An electron in a hard sphere with a field gradient

In atomic units and without spin, H = ½p² − 9(2z² − x² − y²) in the continuum ball r < 1, with ψ = 0 at its wall. Enclose E, the lowest level with L_z = 0 and odd parity in z. Levels are counted within that sector.

Bounds are rounded outwards (lower ones and floors down, upper ones up). Gaps come from the printed numbers.

Split off U = −9(2z² − x² − y²), which is at least −18 in the ball. The rest separates, and local energies bound its first levels:
level | orbital | at least | with U = −18
1 | 2p | 10.09 | −7.91
2 | 4f | 24.41 | 6.41
3 | 3p | 29.83 | 11.83
4 | 6h | 43.76 | 25.76

Try f = r(1 − r)Y(1, 0), where Y(ℓ, m) are normalized spherical harmonics with Condon–Shortley signs.
  (2z² − x² − y²)Y(1, 0) = r²[(4/5)Y(1, 0) + (6√21/35)Y(3, 0)], and ⟨r²⟩ = 5/12.
With ⟨½p²⟩ = 21/2, E ≤ 10.5 − 3 ≤ 7.50, and the variance is 33.35. Temple's bound E ≥ ⟨H⟩ − variance/(ρ − ⟨H⟩) needs a floor ρ under level 2 but above ⟨H⟩, and 6.41 is too low.

To raise it, replace U by sU − 18(1 − s), so that every level rises with s. A floor ρ for one level then stays valid at larger s. There, each negative root of (H − ρ)v = μ(H − ρ)²v in a basis gives a floor ρ + 1/μ for one of the levels below (Lehmann). With 56 polynomials, and each s chosen beforehand from their Ritz values:
s | floor used | new floors, from level 1 | seconds, given the matrices
0.85 | 25.76 for level 4 | 4.58, 19.21, 25.33 | 0.003
1 | 25.33 for level 3 | 6.67, 21.39 | 0.003
With ρ = 21.39 as the floor for level 2, the single function f gives E ≥ 7.500 − 33.35/13.89 ≥ 5.0. Two orthogonal functions, each normalized, do better:
function | row of H | row of H² | coefficient
r(1 − r)Y(1, 0) | 7.50, 1.32 | 89.60, 149.96 | 15
r(1 − r)(r − 5/8)Y(1, 0) | 1.32, 29.85 | 149.96, 1390.52 | −2
That mixture has ⟨H⟩ ≈ 1727.7/229 ≈ 7.54, ⟨H²⟩ ≈ 16724.48/229 ≈ 73.03 and variance 16.2, so 6.3 ≤ E ≤ 7.6.

Lehmann's lower bound is Temple's for the best mixture. Here it and Ritz's upper bound use polynomials in r, x, y and z that vanish at the wall, and Δ ≈ 14.7 is the distance to level 2.
degree | functions | Lehmann from 21.39 | Ritz | gap/Δ | seconds, given the matrices
2 | 1 | 5.0 | 7.6 | 0.18 | 0.004
3 | 2 | 6.42 | 7.43 | 0.069 | 0.004
4 | 4 | 6.65 | 6.78 | 0.0088 | 0.004
5 | 6 | 6.665 | 6.692 | 0.0018 | 0.005
6 | 9 | 6.6711 | 6.6750 | 2.7e-4 | 0.006
8 | 16 | 6.671400 | 6.671488 | 6.0e-6 | 0.004
10 | 25 | 6.6714407 | 6.6714437 | 2.0e-7 | 0.005
The first floor, 6.41, is below E itself.

The best function has ⟨2z² − x² − y²⟩ ≈ 0.465 (f has 0.333), and its largest weights are 0.9582 on Y(1, 0), 0.0413 on Y(3, 0), 4.7e-4 on Y(5, 0) and 2.3e-6 on Y(7, 0) (uncertified).

Scaling the applied field:
factor | steps in s | level 2's floor before | after | lower | upper
0.1 | 1 | 22.61 | 24.17 | 9.8187 | 9.8188
0.3 | 1 | 19.01 | 23.64 | 9.2233 | 9.2234
0.7 | 1 | 11.81 | 22.41 | 7.8567 | 7.8568
1 | 2 | 6.41 | 21.39 | 6.6714 | 6.6715
1.3 | 2 | 1.01 | 19.38 | 5.3448 | 5.3449